Ranking 4 shapes of H₈⁷⁺

Shape I: Sites 1–8 are fixed at (0,0,2), (0,1,1), (0,2,2), (1,1,0), (1,1,2), (1,2,1), (2,0,0) and (2,2,2), in units of 1.8/√2.
Shape II: Sites 1–8 are fixed at (0,0,0), (0,0,2), (0,1,1), (0,2,2), (1,1,0), (1,1,2), (2,1,1) and (2,2,2), in units of 1.8/√2.
Shape III: Sites 1–8 are fixed at (0,1,2), (1,1,1), (1,2,0), (1,3,1), (2,0,1), (2,1,2), (2,2,3) and (3,2,2), in units of 1.8/√2.
Shape IV: Sites 1–8 are fixed at (0,0,1), (0,1,0), (1,0,0), (1,0,2), (1,2,0), (2,0,1), (2,2,1) and (3,1,1), in units of 1.8/√2.
Each site holds a proton. An electron in ℝ³ has H = −½Δ − Σ Zᵢ/rᵢ in atomic units, Zᵢ being the 8 charges and rᵢ its distances to them. How do I, II, III and IV rank by the ground energy E, and by E + U with the nuclear repulsion U?

Bounds are rounded outwards (lower ones down, upper ones up). Differences and the percentage come from the printed bounds.

First, each one's point group, its repulsion, and the upper bound from an atomic orbital exp(−Zᵢrᵢ) on the best site:
I (Cs): U = 13/1.8 + 3/√6.48 + 8/√9.72 + 3/3.6 + 1/√19.44 is in [12.026872, 12.026873]. Site 5 feels the potential 5/1.8 + 1/2.55 + 1/3.12 ≈ 3.49, and gives E ≤ −3.76.
II (C₂): U = 12/1.8 + 5/√6.48 + 8/√9.72 + 2/3.6 + 1/√19.44 is in [11.979213, 11.979214]. Site 3 feels the potential 5/1.8 + 1/2.55 + 1/3.12 ≈ 3.49, and gives E ≤ −3.76.
III (C₁): U = 9/1.8 + 2/√6.48 + 12/√9.72 + 2/3.6 + 3/√16.2 is in [10.935587, 10.935588]. Site 2 feels the potential 4/1.8 + 1/2.55 + 2/3.12 ≈ 3.26, and gives E ≤ −3.57.
IV (C₁): U = 10/1.8 + 4/√6.48 + 10/√9.72 + 2/3.6 + 2/√16.2 is in [11.386865, 11.386866]. Site 3 feels the potential 3/1.8 + 2/2.55 + 2/3.12 ≈ 3.09, and gives E ≤ −3.44.

By Lieb's monotonicity theorem, E can't fall if none of the 28 distances shrinks. No matching of equal nuclei does that for any two of I, II, III and IV.

Write E = −k²/2. Relative to −½Δ + k²/2, each k/rᵢ has the eigenvalue 1/n on the nth shell of Sturmians (hydrogen orbitals with exponent k) about its site. Raising these to 1/(N+1) past shell N can only strengthen the attraction, and dropping them only weaken it, so finite matrices enclose E (Birman–Schwinger). The table has these enclosures, and how many of the 6 pairs they order.
N | I | II | III | IV | by E | by E+U | time
2 | [−5.77, −2.49] | [−5.74, −2.39] | [−5.70, −2.13] | [−5.70, −2.20] | 0 | 0 | 90 ms
4 | [−4.41, −3.86] | [−4.31, −3.82] | [−4.03, −3.44] | [−4.07, −3.52] | 0 | 2 | 0.2 s
7 | [−4.318, −4.285] | [−4.230, −4.201] | [−3.926, −3.890] | [−3.960, −3.926] | 5 | 6 | 1.7 s

N = 7 leaves open III/IV in E. The ground state is invariant under its point group, and the same shells give a floor ρ under the second invariant level. So an invariant Gaussian trial function with variance σ² has Temple's E ≥ ⟨H⟩ − σ²/(ρ − ⟨H⟩).
III: 904 functions (45 s) give E ≤ ⟨H⟩ ≤ −3.9133402 and σ² ≤ 4.65×10⁻⁵; with ρ = −3.41, E(III) ≥ −3.9133402 − 4.65×10⁻⁵/0.5033402 ≥ −3.913433.
IV: 904 functions (45 s) give E ≤ ⟨H⟩ ≤ −3.948072 and σ² ≤ 5.70×10⁻⁵; with ρ = −3.45, E(IV) ≥ −3.948072 − 5.70×10⁻⁵/0.498072 ≥ −3.94819.

With the best bounds above, the differences in E are II − I in [0.055, 0.117], IV − II in [0.252, 0.282] and III − IV in [0.03463, 0.03485]. So I < II < IV < III. The widest enclosure is 8.9% of the least difference between I and III, 0.371567. The single orbitals wrongly put III below IV. The differences in E + U are IV − III in [0.41642, 0.41664], I − IV in [0.270, 0.304] and II − I in [0.007, 0.070]. So III < IV < I < II. I beats II although its nuclei repel more.